Bounds on the pair-binding energy of a seven-site cluster with 11 bonds in the attractive Hubbard model

The seven sites have one orbital each, and the 11 bonds are 1–2–…–7, 2–5, 2–6, 2–7, 3–6 and 4–7. The Hamiltonian is H = −t Σ hᵢⱼ + U Σ nᵢ↑nᵢ↓, where hᵢⱼ = Σσ (c†ᵢσ cⱼσ + h.c.) hops along a bond. Here t = −1 and U = −8, so energies are in units of |t|.

E(N) is the lowest energy of this finite lattice model with N electrons and any spin. We bound Δ = E(8) + E(6) − 2E(7).

Bounds are rounded outwards (lower ones down, upper ones up). Differences and percentages come from the printed numbers.

The one-electron levels are −2.767, −1.377, 0 (three times), 0.682 and 3.462, so seven free electrons leave an open shell, with three in the three orbitals at 0.

energy | N = 6 | N = 7 | N = 8 | second difference
free electrons | −8.288 | −8.288 | −8.288 | 0.000
least interaction energy | −24 | −24 | −32 | −8
best determinant found (upper bounds) | −26.465 | −27.789 | −34.237 | −5.124
Lanczos vector (upper bounds) | −26.969 | −28.453 | −34.981 | −5.044

The Lanczos vectors have spins 0, 1/2 and 0. To prove Δ < 0, a lower bound on E(7) must exceed the mean of its neighbours' upper bounds, −30.975. For each N we minimize ⟨H⟩ over moments for which ⟨A†B⟩ is a positive semidefinite matrix and ⟨A†(Σnᵢ − N)⟩ = 0, averaging over the six permutations of the sites that preserve H, and verify the dual solution in interval arithmetic. For N = 7 every multiplet has a member with total Sᶻ = ½, so that is fixed too. Rung 0 draws A and B from 1, cᵢσ, nᵢ, nᵢ↑nᵢ↓, cᵢ↑cᵢ↓ and the spins Sᵢ, and each later rung adds a family, all together with adjoints, spin-rotated images and i ↔ j.

rung | added | most moments | seconds | E(6) ≥ | E(7) ≥ | E(8) ≥ | Δ ≥ | Δ ≤
0 | – | 155 | 0.1 | −32.288 | −32.288 | −40.288 | −15.670 | 2.626
1 | nᵢ↓cᵢ↑ on the 7 sites | 219 | 0.1 | −27.867 | −30.018 | −35.883 | −6.844 | −1.914
2 | c†ⱼ↓cᵢ↑cᵢ↓ on the 11 bonds | 454 | 0.4 | −27.665 | −29.691 | −35.727 | −6.486 | −2.568
3 | nᵢcⱼ↑ on the 11 bonds | 769 | 1.2 | −27.087 | −29.084 | −35.104 | −5.285 | −3.782
4 | c†c and cc on all 21 pairs (the D, Q and G conditions) | 1162 | 4.0 | −27.035 | −28.980 | −35.055 | −5.184 | −3.990
5 | c†ₖ↓cᵢ↑cᵢ↓ on the 9 pairs i, k two bonds apart | 1447 | 5.7 | −27.021 | −28.859 | −35.039 | −5.154 | −4.232
6 | nᵢcₖ↑ on the 9 pairs i, k two bonds apart | 1669 | 9.0 | −27.005 | −28.802 | −35.024 | −5.123 | −4.346
7 | Sᶻᵢcⱼ↑ + S⁻ᵢcⱼ↓ on the 11 bonds | 2222 | 15 | −26.999 | −28.765 | −35.017 | −5.110 | −4.420

Rung 1 is the first to prove Δ < 0, so no chemical potential makes N = 7 the ground state. Moving one electron between two separate copies that hold 7 each lowers their total energy by 4.420 to 5.110. Rung 7 shows that the determinants' −5.124 is too low. The last brackets on the three energies are 0.030, 0.312 and 0.036 wide, which makes that on Δ 0.690 wide, or 14% of the trial states' |Δ|.

Rung 7 gives these bounds when it is told less about the sector. With only the mean number fixed, it admits an equal mixture of 6 and 8 electrons, so no list of operators could prove Δ < 0.

rung 7 with | E(6) ≥ | E(7) ≥ | E(8) ≥ | Δ ≥ | Δ ≤
no condition on Sᶻ | −26.999 | −31.024 | −35.017 | −5.110 | 0.098
only ⟨Σnᵢ⟩ = N | −27.000 | −31.026 | −35.019 | −5.113 | 0.102

These are some of the last rung's uncertified moments, with the symmetry-averaged trial states' in brackets.

moment | N = 6 | N = 7 | N = 8
⟨n₁⟩ | 0.269 (0.227) | 0.689 (0.489) | 0.754 (0.678)
⟨n₂⟩ | 1.404 (1.442) | 1.214 (1.266) | 1.208 (1.230)
⟨n₃⟩ | 0.620 (0.585) | 0.975 (0.988) | 1.338 (1.376)
⟨n₄⟩ | 1.115 (1.190) | 0.799 (0.792) | 0.826 (0.795)
⟨n₆⟩ | 1.351 (1.385) | 1.373 (1.490) | 1.199 (1.168)
Σ⟨nᵢ↑nᵢ↓⟩ | 2.712 (2.715) | 2.845 (2.823) | 3.704 (3.704)

Around other electron numbers, rung 7 gives:

N | E(N) ≥ | E(N) ≤ | Δ ≥ | trial Δ | Δ ≤
3 | −11.877 | −11.876 | – | – | –
4 | −18.621 | −18.602 | 4.747 | 4.939 | 4.977
5 | −20.580 | −20.389 | −4.842 | −4.793 | −4.411
6 | −26.999 | −26.969 | 4.593 | 5.096 | 5.156
7 | −28.765 | −28.453 | −5.110 | −5.044 | −4.420
8 | −35.017 | −34.981 | 4.508 | 4.996 | 5.068
9 | −36.689 | −36.513 | −4.845 | −4.792 | −4.440
10 | −42.854 | −42.837 | 4.687 | 4.864 | 4.898
11 | −44.298 | −44.297 | – | – | –